How much frustration a ferromagnet on a six-coordinated tetragonal net survives, J = (−1, −1, J₃)

Spins 1/2 sit on an infinite six-coordinated tetragonal net. Its 3D cell has four sites (A1 to A4), and A4(0,1,0) is A4 shifted by (0,1,0) cells. Each cell's twelve bonds form three symmetry classes:
class 1, J₁ = −1: A1–A3, A1–A4(0,1,0), A2–A3(−1,−1,−1), A2–A4 (making chains)
class 2, J₂ = −1: A1–A2, A1–A2(0,1,1), A3–A4, A3–A4(1,1,0) (making chains)
class 3, J₃ > 0: A1–A2(−1,0,0), A1–A2(0,0,1), A3–A4(1,0,0), A3–A4(0,0,−1) (making chains)
H = Σ J Sᵢ·Sⱼ counts each bond once, with ħ = 1. Bound J₃*, the largest J₃ at which the fully polarized state is a ground state.

Bounds are rounded outwards (lower ones down, upper ones up), and a tiny safety margin can shift even round values. Gaps and percentages come from the printed bounds.

Let p₁, p₂, p₃ average the singlet projector Π = 1/4 − S·S by class. A cell's energy exceeds the polarized state's by 4p₁ + 4p₂ − 4J₃p₃. Three spins obey aΠ₁₂ + bΠ₂₃ ≥ Π₁₃/(1/a + 1/b) for a, b > 0, like conductances in series. The path A1–A4(0,1,0)–A3(−1,0,0)–A4(−1,0,0)–A2(−1,0,0) spans a class-3 bond. Sharing each ferromagnetic coupling among that path's symmetry copies gives 1/2 to each of its two class-1 bonds and 1/2 to each of its two class-2 bonds. So J₃* ≥ 1/(2 × 2 + 2 × 2) = 1/8.

To test magnons of long wavelength, tilt the spins by small angles proportional to u = 0, 0, 1, 1 on A1, A2, A3, A4, growing by 2, −2 and 2 per cell along the axes. A bond's Π is then proportional to (Δu)², and by class Σ(Δu)² is 4 × 1² = 4, 0 and 4 × 2² = 16. So J₃* ≤ 4/16 = 1/4 = 0.25.

A search for compact bound states of two, three or four magnons found none that beats one magnon.

Spread the coefficients of 4p₁ + 4p₂ − 4J₃p₃ over a cluster to make an operator W, perhaps with added terms whose weights cancel over equivalent places. If W ≥ 0, then summing its symmetry copies shows that no state lies below the polarized one, so J₃* ≥ J₃. Here are six of 50 clusters tried with tuned weights, each the best trade-off of bound and simplicity in its size range, except V, picked as a weaker contrast:
I, a pentagon with two of its 18 neighbours: A1, A2, A4, A3(−1,0,0), A2(0,1,1), A1(−1,0,0), A1(0,−1,0)
II, a square with five of its 16 neighbours: A1, A2, A4, A3, A1(1,0,0), A2(1,1,1), A4(1,1,0), A2(0,0,1), A1(0,−1,0)
III, a pentagon with six of its 20 neighbours: A1, A2, A1(0,0,−1), A2(0,1,0), A4(0,1,0), A1(0,1,0), A2(0,1,1), A3(−1,0,0), A3(0,1,0), A4, A4(0,1,−1)
IV, a pentagon with eight of its 20 neighbours: A1, A2, A1(0,0,−1), A2(0,1,0), A4(0,1,0), A1(0,1,0), A2(0,1,1), A3(−1,0,0), A3(0,1,0), A4, A4(0,1,−1), A3, A3(−1,0,−1)
V, a class-3 bond with eight of its ten neighbours and three further sites: A1, A2(−1,0,0), A4(−1,0,0), A4(0,1,0), A3(−1,0,0), A1(−1,0,0), A2(0,1,1), A2, A1(−1,−1,−1), A3, A3(−2,−1,−1), A1(0,−1,−1), A2(−1,−1,−1)
VI, a pentagon with eight of its 20 neighbours and one further site: A1, A2, A1(0,0,−1), A2(0,1,0), A4(0,1,0), A2(0,0,−1), A1(0,−1,−1), A4(0,0,−1), A1(0,1,0), A2(0,1,1), A3(−1,0,0), A3(0,1,0), A4, A4(0,1,−1)
The table has the best J₃ at which a search by Newton's method certified each, to 0.001, with the number of free weights in brackets.
cluster | sites | equal weights | tuned weights | added pair terms | added four-site terms | gap relative to 0.250 | seconds
I | 7 | 0.083 | 0.124 (1) | none free | none free | 50% | 0.2
II | 9 | 0.133 | 0.165 (9) | 0.217 (22) | not run | 13% | 0.9
III | 11 | 0.120 | 0.188 (6) | 0.222 (14) | not run | 11% | 2
IV | 13 | 0.116 | 0.188 (8) | 0.227 (22) | not run | 9.2% | 10
V | 13 | 0.038 | 0.124 (6) | 0.237 (19) | not run | 5.2% | 9
VI | 14 | 0.151 | 0.188 (8) | 0.236 (24) | not run | 5.6% | 21

At J₃ = 0.18, number the sites of III from 1 to 11 and share out these weights evenly:
Π, class 1, total 4: 1.4 over 1–5, 4–5; 1.3 over 2–10, 3–11; 1.3 over 6–9, 7–8
Π, class 2, total 4: 1.6 over 1–2, 3–4; 1.2 over 1–7, 4–6; 1.2 over 5–8, 5–9
Π, class 3, total −0.72: 0 over 2–3; −0.3 over 6–7; −0.42 over 8–10, 9–11
Interval Cholesky factorization proves W ≥ 0.0084 outside the polarized multiplet, where it vanishes, so J₃* ≥ 0.18. The table's 0.188 comes from a separate certificate at that J₃, with the weights tuned to seven decimals.

The best lower bound is the table's entry for V with added pair terms, whose certificate isn't printed. So 0.237 ≤ J₃* ≤ 0.250. Cluster V closes 90% of the distance from 0.125 to 0.250. No state tried beats the single magnon's 0.250, but the bounds leave room for one.